The saturation field of the spin-½ Heisenberg chain

Each site n ∈ ℤ has a spin Sₙ of length ½ (ħ = 1), and

H = H₀ − h Sᶻ_total, with H₀ = Σₙ Sₙ·Sₙ₊₁.

Bracket h_sat, the least h at which the polarized state is a ground state.

Upper bounds are rounded up, after adding a tiny safety margin.

The polarized state has ⟨H₀⟩ = 0.25 per site. A magnon (one spin lowered by a step) of momentum k costs h + T(k), with T(k) = −1 + cos k.

With u = cos k, h + T = h + u − 1. This is h at k = 0 and h − 2 at k = π. Over all k, the largest root in h occurs at k = π. Below it a magnon lowers the energy, so h_sat ≥ h₁ = 2, where h + T = u + 1.

For each spin let ν = ½ − Sᶻ and β = S⁺. Then, summing the quadratic form over sites, H = const + β†(h + T)β + V, with

V = Σₙ νₙνₙ₊₁.

At h = 2, with |A|² = A†A, β†(h + T)β = Σₙ [(1/2) |S⁺ₙ + S⁺ₙ₊₁|²]. Every part is nonnegative at h₁, so h_sat = h₁ exactly.

For comparison, H is the sum of the translates of

K = S₁·S₂ − h[(1/2) (Sᶻ₁ + Sᶻ₂)],

whose polarized state lies below all its states with 1 and 2 magnons beyond h ≈ 2.00000 and 0.000, so h_sat ≤ 2.00001.